Weighted Anderson clusters for the spin-(½, 1, 2, ½) Heisenberg orthogonal-dimer chain

Each cell n ∈ ℤ has spins aₙ, bₙ, cₙ and dₙ of lengths ½, 1, 2 and ½ (ħ = 1), and

H = Σₙ [aₙ·bₙ + aₙ·cₙ + bₙ·dₙ + cₙ·dₙ + 0.5 (bₙ·cₙ + dₙ·aₙ₊₁)].

Bound the ground-state energy per cell, e, by sharing each coupling among its copies in a finite cluster, equally and then optimally.

Gaps come from the printed, rounded bounds.

If the translates of K add up to H, then e is at least K's lowest level. All bounds are verified and rounded outwards. On the consecutive sites a₁, b₁, c₁, d₁, a₂, b₂ (written a₁…b₂), equal shares give

K = (1/2) (a₁·b₁ + a₂·b₂ + b₁·c₁ + d₁·a₂) + a₁·c₁ + b₁·d₁ + c₁·d₁.

The lowest sectors of K begin at −4.2784 for total spin ½ (11 multiplets), −3.972 for 3/2 (18), −3.312 for 5/2 (18) and −2.582 for 7/2 (12). So e ≥ −4.279.

The lowest multiplet has ⟨a₁·b₁⟩ = 0.50 and ⟨a₂·b₂⟩ = −0.98. To first order, moving part of a positive coupling to a copy with a higher mean raises the level. Optimizing and rounding gives

K = a₁·b₁ + a₁·c₁ + b₁·d₁ + c₁·d₁ + 0.5 b₁·c₁ + 0.5 d₁·a₂.

The lowest sectors of K begin at −3.589 for total spin ½, −3.589 for 3/2, −3.589 for 5/2 and −3.102 for 7/2. So e ≥ −3.589. These shares leave b₂ out altogether.

Matrix-product states of bond dimension χ give e ≤ −3.332 (χ = 2), −3.519 (χ = 4), −3.555 (χ = 8), −3.556 (χ = 16) and −3.557 (χ = 32 to 48). For 9 of the 18 clusters tried, picked by their results, the table has the lower bound with equal shares, that level's total spin, and the bound with optimized shares. A gap is the distance to −3.557 as a fraction of |e| ≈ 3.557.

cluster | spins | states | equal shares | total spin | gap | optimized | gap | time
a₁…a₂ | 5 | 120 | −3.589 | 3/2 | 0.90% | −3.589 | 0.90% | 0.01 s
d₁…a₃ | 6 | 240 | −3.577 | 2 | 0.56% | −3.577 | 0.56% | 0.01 s
a₁…b₂ | 6 | 360 | −4.279 | ½ | 20% | −3.589 | 0.90% | 0.02 s
c₁…d₂ | 6 | 600 | −3.897 | ½ | 9.6% | −3.589 | 0.90% | 0.03 s
b₁…c₂ | 6 | 900 | −3.588 | 0 | 0.87% | −3.588 | 0.87% | 0.02 s
a₁…c₂ | 7 | 1800 | −3.815 | ½ | 7.3% | −3.577 | 0.56% | 0.08 s
a₁…d₂ | 8 | 3600 | −3.589 | 0 | 0.90% | −3.577 | 0.56% | 0.2 s
a₁…a₃ | 9 | 7200 | −3.579 | ½ | 0.62% | −3.571 | 0.39% | 0.3 s
d₁…a₄ | 10 | 14400 | −3.576 | 0 | 0.53% | −3.571 | 0.39% | 1 s

So −3.571 ≤ e ≤ −3.557. The lower bound comes from the row d₁…a₄, whose shares are listed below. The cluster c₁…d₂, which cuts a₁·c₁, b₁·d₁, b₁·c₁ on the left and d₂·a₃ on the right, leaves an optimized gap of 0.032, which is 1.6 times the 0.020 of d₁…a₃, which cuts b₁·d₁, c₁·d₁ on the left and a₃·b₃, a₃·c₃ on the right. On a₁…c₂ optimizing gains 0.238. With the rest kept equal, reweighting aₙ·bₙ and aₙ·cₙ alone recovers 99.9% of the unrounded gain; bₙ·cₙ alone, 99% (separate gains need not add up).

On d₁…a₄, the rounded shares below, listed from left to right, prove e ≥ −3.571. At the optimum, some state of the lowest level gives all copies of a term one mean. The means are uncertified.

term | copies' means at equal shares | new shares | common mean at the optimum | trial state
aₙ·bₙ | −0.25, −0.25 | 0.27, 0.73 | −0.249 | −0.249
aₙ·cₙ | −1.24, −1.25 | 0.27, 0.73 | −1.244 | −1.244
bₙ·dₙ | −0.25, −0.25 | 0.75, 0.25 | −0.249 | −0.249
cₙ·dₙ | −1.25, −1.24 | 0.75, 0.25 | −1.244 | −1.244
bₙ·cₙ | −1.00, −1.00 | 0.25, 0.25 | −1.000 | −1.000
dₙ·aₙ₊₁ | −0.20, −0.15, −0.20 | 0.06, 0.38, 0.06 | −0.171 | −0.144

With coupling J on bₙ·cₙ and dₙ·aₙ₊₁, the cluster a₁…b₂ has these rounded best shares. The upper bounds use χ ≤ 16.

J | equal-share bound | shares of aₙ·bₙ | e ≥ | e ≤
0.25 | −3.734 | 1, 0 | −3.547 | −3.535
0.75 | −5.067 | 1.5, −0.5 | −4.395 | −4.298
1 | −5.874 | 1.75, −0.75 | −5.168 | −5.088
1.5 | −7.54201 | 2, −1 | −6.853 | −6.712